A quantum dot of 23 unit cubes in four layers

Layer 1:
· · · · ·
· · · A ·
· · · B ·
· · · · ·

Layer 2:
· · · · ·
C D E F ·
G H I J ·
K · · · ·

Layer 3:
· · L · ·
M N O P ·
Q R S T U
· · · · ·

Layer 4:
· · · · ·
· · V · ·
· · · · W
· · · · ·

Layers are stacked along z, with x to the right and y up the page. Bound the lowest eigenvalue λ of the continuum −∇² in the union of A to W, with ψ = 0 on its surface. Is the seven-point finite-difference eigenvalue a bound here?

Bounds are rounded outwards (lower ones down, upper ones up). Gaps come from the printed bounds.

Enlarging the dot lowers λ, so the enclosing 5×4×4 box gives λ ≥ π²(1/25 + 1/16 + 1/16) ≥ 1.628. The ball of the same volume 23, with a radius just under 1.7642, lies lower too (Faber–Krahn), so λ ≥ π²/1.7642² ≥ 3.171. Along a wall-to-wall chord of length ℓ, the kinetic energy is at least π²/ℓ² per unit probability. Summed over the axis-parallel chords through a point, 1/ℓ² is 1/16 + 1/9 + 1/9 = 41/144 in O; 1/25 + 1/9 + 1/4 = 361/900 in S and T; 1/16 + 1/9 + 1/4 = 61/144 in C, E, F, G, J and P; 1/25 + 1/4 + 1/4 = 27/50 in Q and R; 1/16 + 1/4 + 1/4 = 9/16 in D, H, I, M and N; 1/25 + 1/4 + 1 = 129/100 in U; and no less in A, B, K, L, V and W. So λ ≥ 41π²/144 ≥ 2.810.

A plane section, which costs at least its own lowest level (certified separately), can replace two of the chords. Each cube then pays for its section and for the chord normal to it.

normal | sections and their lower bounds | a cheapest cube | λ ≥
x | ABFJPT 3.56; EILOSV 4.31; CGKMQ 4.69; DHNR 4.93; UW 12.33 | T: 3.56 + π²/25 | 3.95
y | ACDEFMNOPV 2.84; BGHIJQRSTUW 3.01; K, L 19.73 | C: 2.84 + π²/9 | 3.93
z | LMNOPQRSTU 2.85; CDEFGHIJK 3.04; AB 12.33; V, W 19.73 | O: 2.85 + π²/9 | 3.94

The inscribed 4×2×2 box CDEFGHIJMNOPQRST gives λ ≤ 9π²/16 ≤ 5.552. A better trial state mixes the normalized ground states of four boxes, each extended by zero: u₁ on CDEFGHIJMNOPQRST (4×2×2, level 5.552), u₂ on ABFJPT (1×2×3, level 13.44), u₃ on EOV (1×1×3, level 20.84) and u₄ on LOS (1×3×1, level 20.84). Where they overlap, (∫uᵢuⱼ, ∫∇uᵢ·∇uⱼ) is (0.194, 0.814) for u₁u₂; (0.281, 1.18) for u₁u₃ and u₁u₄; (0.512, 6.19) for u₃u₄. These are rounded to the safe side, and ψ = 50u₁ + 2u₂ + u₃ + u₄ has ∫ψ² ≥ 2602.024 and ∫|∇ψ|² ≤ 14386.62, so λ ≤ 5.530.

Hersch's method gives each shared face its own number p, and adds p∫ψ² over that face to the energy on one side and −p∫ψ² on the other, which changes nothing in total. Each cube then separates into intervals with these Robin coefficients at their ends (∞ at walls), and λ is at least the lowest cube's level. The table gives each interval's two coefficients and its ground state, with rounded constants and coordinates measured within the cube, and adds up the exact levels, each rounded down.

cube | x ends: ground state | y | z | level ≥
A | (∞, ∞): sin(πx) | (0.01, ∞): sin(1.58(1−y)) | (∞, −2.7): sinh(2.67z) | 9.86 + 2.48 − 7.16 = 5.18
B | (∞, ∞): sin(πx) | (∞, −0.01): sin(1.56y) | (∞, −2.69): sinh(2.66z) | 9.86 + 2.44 − 7.10 = 5.20
C | (∞, −0.91): sin(0.515x) | (0, ∞): cos(πy/2) | (∞, 0.01): sin(1.58z) | 0.26 + 2.46 + 2.48 = 5.20
D | (0.91, −0.16): cos(0.693x − 0.92) | (0.01, ∞): sin(1.58(1−y)) | (∞, −0.11): sin(1.50z) | 0.48 + 2.48 + 2.24 = 5.20
E | (0.16, 0.41): cos(0.729x − 0.22) | (0.08, ∞): sin(1.62(1−y)) | (∞, −0.2): sin(1.43z) | 0.53 + 2.62 + 2.05 = 5.20
F | (−0.41, ∞): sin(1.26(1−x)) | (0.04, ∞): sin(1.60(1−y)) | (2.7, −0.17): sin(1.04z + 0.37) | 1.57 + 2.54 + 1.08 = 5.19
G | (∞, −0.7): sin(0.921x) | (3.81, 0): cos(1.25(1−y)) | (∞, 0.17): sin(1.67z) | 0.84 + 1.57 + 2.79 = 5.20
H | (0.7, −0.15): cos(0.612x − 0.85) | (∞, −0.01): sin(1.56y) | (∞, −0.04): sin(1.54z) | 0.37 + 2.44 + 2.38 = 5.19
I | (0.15, 0.36): cos(0.693x − 0.21) | (∞, −0.08): sin(1.52y) | (∞, −0.02): sin(1.56z) | 0.47 + 2.30 + 2.42 = 5.19
J | (−0.36, ∞): sin(1.30(1−x)) | (∞, −0.04): sin(1.54y) | (2.69, −0.13): sin(1.07z + 0.38) | 1.69 + 2.38 + 1.14 = 5.21
K | (∞, ∞): sin(πx) | (∞, −3.81): sinh(3.81y) | (∞, ∞): sin(πz) | 9.86 − 14.49 + 9.86 = 5.23
L | (∞, ∞): sin(πx) | (−3.81, ∞): sinh(3.81(1−y)) | (∞, ∞): sin(πz) | 9.86 − 14.49 + 9.86 = 5.23
M | (∞, −0.83): sin(0.702x) | (−0.1, ∞): sin(1.50(1−y)) | (−0.01, ∞): sin(1.56(1−z)) | 0.49 + 2.26 + 2.44 = 5.19
N | (0.83, −0.55): sinh(0.402x + 0.53) | (0.11, ∞): sin(1.64(1−y)) | (0.11, ∞): sin(1.64(1−z)) | −0.17 + 2.68 + 2.68 = 5.19
O | (0.55, 1.06): cos(1.17x − 0.44) | (0.25, 3.81): sin(1.40(1−y) + 0.35) | (0.2, 3.81): sin(1.37(1−z) + 0.35) | 1.37 + 1.95 + 1.87 = 5.19
P | (−1.06, ∞): sinh(0.427(1−x)) | (0.07, ∞): sin(1.61(1−y)) | (0.17, ∞): sin(1.67(1−z)) | −0.19 + 2.60 + 2.79 = 5.20
Q | (∞, −0.85): sin(0.661x) | (∞, 0.1): sin(1.63y) | (−0.17, ∞): sin(1.45(1−z)) | 0.43 + 2.66 + 2.11 = 5.20
R | (0.85, −0.18): cos(0.648x − 0.92) | (∞, −0.11): sin(1.50y) | (0.04, ∞): sin(1.60(1−z)) | 0.42 + 2.24 + 2.54 = 5.20
S | (0.18, 0.7): cos(0.876x − 0.20) | (∞, −0.25): sin(1.39y) | (0.02, ∞): sin(1.58(1−z)) | 0.76 + 1.94 + 2.50 = 5.20
T | (−0.7, 3.35): sin(0.401(1−x) + 0.12) | (∞, −0.07): sin(1.52y) | (0.13, ∞): sin(1.65(1−z)) | 0.16 + 2.32 + 2.72 = 5.20
U | (−3.35, ∞): sinh(3.34(1−x)) | (∞, ∞): sin(πy) | (∞, 3.81): sin(2.55z) | −11.17 + 9.86 + 6.51 = 5.20
V | (∞, ∞): sin(πx) | (∞, ∞): sin(πy) | (−3.81, ∞): sinh(3.81(1−z)) | 9.86 + 9.86 − 14.49 = 5.23
W | (∞, ∞): sin(πx) | (∞, ∞): sin(πy) | (−3.81, ∞): sinh(3.81(1−z)) | 9.86 + 9.86 − 14.49 = 5.23

Hence λ ≥ 5.18, set by A, which beats the planes' 3.95. Subdividing tightens this. Each row below uses the optimal p on its grid for the lower bound, and Rayleigh–Ritz with piecewise triquadratic functions for the upper one. Graded parts grow as 1:3:5 from both ends.

parts per side | numbers p | functions | lower | upper | gap/upper | time
1 | 36 | 79 | 5.21 | 5.45 | 4.4% | 10 ms
2 equal | 420 | 999 | 5.26 | 5.40 | 2.6% | 70 ms
4 equal | 3888 | 9775 | 5.318 | 5.379 | 1.1% | 1.1 s
4 graded | 3888 | 9775 | 5.335 | 5.375 | 0.74% | 1.5 s
6 graded | 13716 | 35159 | 5.352 | 5.372 | 0.37% | 15 s

On a box, the seven-point Laplacian always underestimates λ. On this region it gives, in floating point:

spacing | inner points | eigenvalue | verdict
1/2 | 79 | 5.249 | too low
1/3 | 365 | 5.350 | too low
1/4 | 999 | 5.376 | too high
1/6 | 3863 | 5.385 | too high
1/8 | 9775 | 5.385 | too high

It errs on both sides, so it is no bound of either kind.